Gap of a valence-bond solid of spins 5/2, 2 and 7/2

An infinite chain repeats the sites A, B, C, of spins 5/2, 2, 7/2. H = Σhᵢ has 2P(9/2) on AB, P(7/2) + P(9/2) + P(11/2) on BC and P(3) + P(4) + P(5) + P(6) on CA, where P(J) projects two neighbours on total spin J. Bound the bulk gap Δ.

All bounds are rounded outwards (lower ones down, upper ones up). The percentage width comes from the printed bounds, as does the percentage after “at least”, which is rounded down.

The ground state Ω has n = 1, 3, 4 spin-½ singlets on AB, BC, CA, which caps J at 7/2, 5/2, 2, and is unique by the AKLT argument. With x = Sᵢ·Sᵢ₊₁:
AB: J = 1/2, 3/2, 5/2, 7/2, 9/2 has x = −7, −11/2, −3, 1/2, 5, so h = (x + 7)(2x + 11)(x + 3)(2x − 1)/9072
BC: J = 3/2, 5/2, 7/2, 9/2, 11/2 has x = −9, −13/2, −3, 3/2, 7, so h = (x + 9)(2x + 13)(2x² − 21x + 63)/6048
CA: J = 1, 2, 3, 4, 5, 6 has x = −45/4, −37/4, −25/4, −9/4, 11/4, 35/4, so h = −(4x + 45)(4x + 37)(128x³ − 1424x² + 3488x − 12285)/29030400

Upper bounds. The single mode ΣuᵢSᵢᶻΩ is orthogonal to Ω. Sᵢᶻ raises a bond's total spin J by at most 1, so the bond costs K|uᵢ − uᵢ₊₁|², with K the product of the top J's probability, the mean squared matrix element and the first penalty. Correlations are ⟨SᵢᶻSⱼᶻ⟩ = (Sᵢ+1)(Sⱼ+1)/3 times −n/(n+2) for each bond between.
bond | J: probability | squared element | K | −n/(n+2)
AB | 1/2: 4/25, 3/2: 7/25, 5/2: 8/25, 7/2: 6/25 | 7/2 → 9/2: 25/54 | 2/9 | −1/3
BC | 3/2: 16/25, 5/2: 9/25 | 5/2 → 7/2: 25/21 | 3/7 | −3/5
CA | 1: 5/8, 2: 3/8 | 2 → 3: 16/9 | 2/3 | −2/3
For uᵢ = (−1)ⁱ a cell has energy 332/63 and squared norm 512/13, so Δ ≤ 1079/8064. Multiplying uᵢ by 1, 2, 2 on A, B, C changes these to 104/7 and 5833/52, so Δ ≤ 0.133. Optimizing a plane wave that alters Ω's matrix-product tensors on 1, 2 sites (27, 136 parameters, 0.07 s) gives Δ ≤ 0.133, 0.105 at a phase per cell of π. On 1 site, waves with Sᶻ = 0, 1, 2 give 0.133, 0.133, 0.459.

On three sites the penalized spins of the two bonds overlap by 6j symbols. The lowest sectors of h₁ + h₂ with several states in which both bonds can be penalized:
sites | total spin | bond spins | overlaps | least nonzero level
ABC | 2 | 9/2 × 7/2,9/2 | [[√110/42,1/21]] | (E − 1)(147E² − 441E + 275) = 0, E = (63 − √669)/42
ABC | 3 | 9/2 × 7/2,9/2,11/2 | [[2√22/21,10√11/231,√77/462]] | (E − 1)²(882E² − 2646E + 1375) = 0, E = (63 − √1219)/42
ABC | 4 | 9/2 × 7/2,9/2,11/2 | [[2√390/63,10√429/693,√165/198]] | (E − 1)²(2646E² − 7938E + 2717) = 0, E = 0.3940
ABC | 5 | 9/2 × 7/2,9/2,11/2 | [[√910/42,5√11/33,√110/66]] | (E − 1)²(63E² − 189E + 26) = 0, E = (63 − √3241)/42
BCA | 1 | 7/2 × 3 | [[2√21/21]] | 21E² − 42E + 17 = 0, E = (21 − 2√21)/21
BCA | 2 | 7/2,9/2 × 3,4 | [[√210/21,√66/21], [√231/42,√15/42]] | 686E⁴ − 2744E³ + 3591E² − 1694E + 165 = 0, E = 0.1296
BCA | 3 | 7/2,9/2,11/2 × 3,4,5 | [[√7/14,11√165/210,√110/35], [5√14/28,89√330/4620,4√55/385], [√2/6,√(3/770),1/√13860]] | (E − 2)(57624E⁴ − 230496E³ + 333494E² − 205996E + 45375) = 0, E = 0.5390
BCA | 4 | 7/2,9/2,11/2 × 3,4,5,6 | [[−11√1155/630,47√33/770,31√42/315,2√2145/495], [17√42/252,183√30/1540,29√1155/3465,√78/198], [√2730/90,3√78/110,√3003/990,√30/990]] | (E − 1)(E − 2)²(5292E² − 10584E + 5225) = 0, E = 0.8875
CAB | 1 | 3 × 9/2 | [[√6/18]] | 27E² − 81E + 53 = 0, E = (27 − √93)/18
CAB | 2 | 3,4 × 9/2 | [[√231/42], [√15/42]] | (E − 1)(147E² − 441E + 253) = 0, E = (63 − √933)/42
CAB | 3 | 3,4,5 × 9/2 | [[√154/21], [√30/21], [√5/42]] | (E − 1)²(294E² − 882E + 341) = 0, E = (63 − √1923)/42
CAB | 4 | 3,4,5,6 × 9/2 | [[√2002/63], [√1430/77], [√455/126], [√22/198]] | (E − 1)³(7938E² − 23814E + 3575) = 0, E = 0.1585
Over all sectors, listed or not, the nonzero levels are at least 0.1445 on ABC; 0.1295 on BCA; 0.1584 on CAB. As H² ≥ Σ(hᵢ + hᵢ₊₁)² − Σhᵢ², and h² is at most its largest weight times h, H² ≥ γH holds with γ, set by AB, equal to 0.1584 + 0.1445 − 2, which is not positive.

Lower bounds. Let εₘ be the least nonzero level of m consecutive terms with open ends. Terms more than 1 apart commute, so their products are ≥ 0, and ‖h‖ ≤ 2. Squaring the block and adding its translates, as Knabe did, then gives Δ ≥ (mεₘ − 2)/(m − 1), which no length below makes positive. More flexibly, a semidefinite program makes Σᵢⱼhᵢhⱼ/(m − |i − j|) − γΣhᵢ/m + Y⊗1 − 1⊗Y ≥ 0 on the block, where Y acts on the excited states of m − 1 terms, within each total spin. Over all translates Y cancels and only distant products are missing, so H² ≥ γH and Δ ≥ γ.
m | largest matrix | εₘ ≥ | its total spin and sites | unknowns in Y | γ | seconds
2 | 5 | 0.1295 | 2, BCA | 8 | fails (≈ −0.92) | 0.09
3 | 27 | 0.1196 | 5/2, ABCA | 166 | fails (≈ −0.061) | 0.5
4 | 140 | 0.1096 | 9/2, ABCAB | 4401 | 0.0829 | 25

What mattered at m = 4. Each version of that inequality is limited by a worst block state (uncertified), whose products at distance 0, 1, … add up to about the best γ, in units of its energy. With Y = 0 it has 10, 39, 40, 11% of its energy on successive terms, whereas Y forces equal shares, on average over where the block starts.
version | % of its energy in the leading parts of h | products by distance | γ
Y = 0 | CA(3): 34, BC(7/2): 33, AB(9/2): 21, CA(4): 6, the rest: 6 | 1.204, −1.579, 0.199, 0.002 | none
no products beyond distance 1 | BC(7/2): 29, CA(3): 28, AB(9/2): 27, CA(4): 8, the rest: 8 | 1.266, −1.538 | none
full | CA(3): 37, BC(7/2): 37, AB(9/2): 17, CA(4): 5, the rest: 4 | 1.1727, −1.2684, 0.1713, 0.0073 | 0.0829

So 0.0829 ≤ Δ ≤ 0.105, a width of 21% of the upper bound. The bound from the best explicit u above is too high by at least 26%.